The lowest energy per electron in the attractive Hubbard model on the two-leg ladder with flux π

Spin-½ electrons move on an infinite one-dimensional lattice with sites A and B in each cell. Each cell's bonds, with the far end's cell offset in brackets, are of two types:
  α: A–A(1), with t = 1; B–B(1), with t = −1
  β (rungs): A–B, with t = 1
Each site has three bonds.

  H = −Σ_bonds t T_ij + Σ_sites U d_i,

with T_ij = Σ_σ (c†_iσ c_jσ + h.c.), n_i = n_i↑ + n_i↓ and d_i = n_i↑ n_i↓. Here U = −8. What is the least x = x_c for which H + xN ≥ 0 at every electron number N? Then −x_c is the infimum of the energy per electron.

Bounds are rounded outwards (lower ones down, upper ones up), and Lanczos's values of Δ up; a tiny safety margin can shift even round values. Percentages come from the printed bounds.

A lower bound on x_c. A pair of energy Δ shows that x_c ≥ −Δ/2. At wave number k the one-electron levels solve ε² − 3 − 2 cos 2k = 0. Apply c†_A↑ c†_A↓ + c†_B↑ c†_B↓, summed over the cells R with phase exp(ikR) at k = 0, to the empty lattice. Lanczos's recursion from this state has the diagonal elements −8, 0, 0, 0, 0 and squared couplings 12, 8/3, 28/3, 12/7. Two vectors give Δ = −4 − √(16 + 12) ≤ −9.2915, and further ones −9.3272, −9.3316 and −9.3317.
A larger basis has every configuration, up to translation, that H reaches in a few steps from a pair within one site. With 96 of them, the lowest Δ is about −9.332 at k = 0, −9.278 at π/6, −9.132 at π/3, −8.931 at π/2, −8.730 at 2π/3, −8.584 at 5π/6 and −8.531 at π. At k = 0 the proved bounds are:
steps | configurations | x_c is at least
1 | 8 | 4.6457
2 | 16 | 4.6639
3 | 24 | 4.6658
Going on to 96 configurations adds nothing at this precision.
One electron at k = 0 has energy at most −2.2360, so x_c ≥ 2.236, which is no better.

An upper bound. Spread the terms of one cell of H + xN over equivalent places in a cluster operator h, or in several (I, II, …). The whole is then a positive sum of symmetric copies of these, so if the empty state is lowest in each, it is an exact ground state. The table has the least x for which this was proved, with each type of term's total shared equally and with the shares optimized. In equal sharing, each of several clusters counts once for every symmetric copy that it has per cell. All sites are equivalent. Symmetries may change signs of c, so within a type a hopping on a bond of opposite t counts with a minus sign. Sites are named by position, so B1 is site B of cell 1.
row | sites | bonds | equal weights | optimized | excess over 4.6658 | seconds
(a) | A0 B0; A0 A1 | 1β; 1α | 5.606 | 5.606 | 20% | <0.1
(b) | A0 B0 A1 | 1α 1β | 5.757 | 5.218 | 12% | <0.1
(c) | A0 B0 A1 B1 | 2α 2β | 5.001 | 5.001 | 7.2% | <0.1
(d) | A0 A1 B1 A2 | 2α 1β | 5.628 | 5.001 | 7.2% | <0.1
(e) | A0 B0 A1 B1 A2 | 3α 2β | 5.084 | 4.827 | 3.5% | 0.1
(f) | A0 B0 A1 B1 A2 B2 | 4α 3β | 4.926 | 4.757 | 2.0% | 0.3
(g) | A0 B0 A1 B1 A2 B2 A3 | 5α 3β | 4.953 | 4.725 | 1.3% | 1

Row (a), with sites numbered from 1 as listed, has bonds β 12 in I and α 12 in II. At x = 5.61, take
  h on I = −T_12 − 5.333(d_1 + d_2)/2 + 3.74(n_1 + n_2)/2.
  h on II = −2 T_12 − 10.667(d_1 + d_2)/2 + 7.48(n_1 + n_2)/2.
With 1, 2, … electrons the lowest levels are all positive: about 0.87, 0.003, 1.94, 2.15 on I; 1.74, 0.006, 3.89, 4.29 on II. So x_c ≤ 5.61. The table's 5.606 has a separate certificate, not shown, with less rounded coefficients.

Row (b) has bonds α 13, β 12. At x = 5.22, take
  h = −2 T_13 − T_12 − 12.136 d_1 + 0.398 d_2 − 4.262 d_3 + 7.287 n_1 + 0.17 n_2 + 2.983 n_3.
The levels are all positive: about 0.002, 0.003, 0.34, 0.84, 4.05, 4.88. So x_c ≤ 5.22. The table's 5.218 has a separate certificate.

Row (e) has bonds α 13 24 35, β 12 34. At x = 4.83, take
  h = −1.052 T_13 + 0.319 T_24 − 0.629 T_35 − 0.279 T_12 − 0.721 T_34 − 3.303 d_1 + 0.137 d_2 − 10.338 d_3 − 2.686 d_4 + 0.19 d_5 + 2.034 n_1 + 0.116 n_2 + 5.814 n_3 + 1.615 n_4 + 0.081 n_5.
The levels are all positive: about 0.001, 0.002, 0.03, 0.06, 0.23, 0.47, 0.91, 1.29, 2.94, 3.32. So x_c ≤ 4.83. The table's 4.827 has a separate certificate.

Row (f) has bonds α 13 24 35 46, β 12 34 56. At x = 4.76, take
  h = −(T_13 + T_35)/2 + (T_24 + T_46)/2 − 0.275(T_12 + T_56)/2 − 0.725 T_34 − 1.517(d_1 + d_5)/2 − 1.517(d_2 + d_6)/2 − 6.481 d_3 − 6.485 d_4 + 1.095(n_1 + n_5)/2 + 1.095(n_2 + n_6)/2 + 3.664 n_3 + 3.666 n_4.
The levels are all positive: about 0.29, 0.002, 0.35, 0.07, 0.38, 0.25, 0.64, 0.63, 1.51, 1.60, 2.97, 3.04. So x_c ≤ 4.76. The table's 4.757 has a separate certificate.

Row (g) is best, and equal weights reach only 4.926. Result: 4.6658 ≤ x_c ≤ 4.725. So no larger complex can lie more than 0.0592 per electron below the best of the trial states. The upper bound comes from row (g), by a separate certificate that is not shown.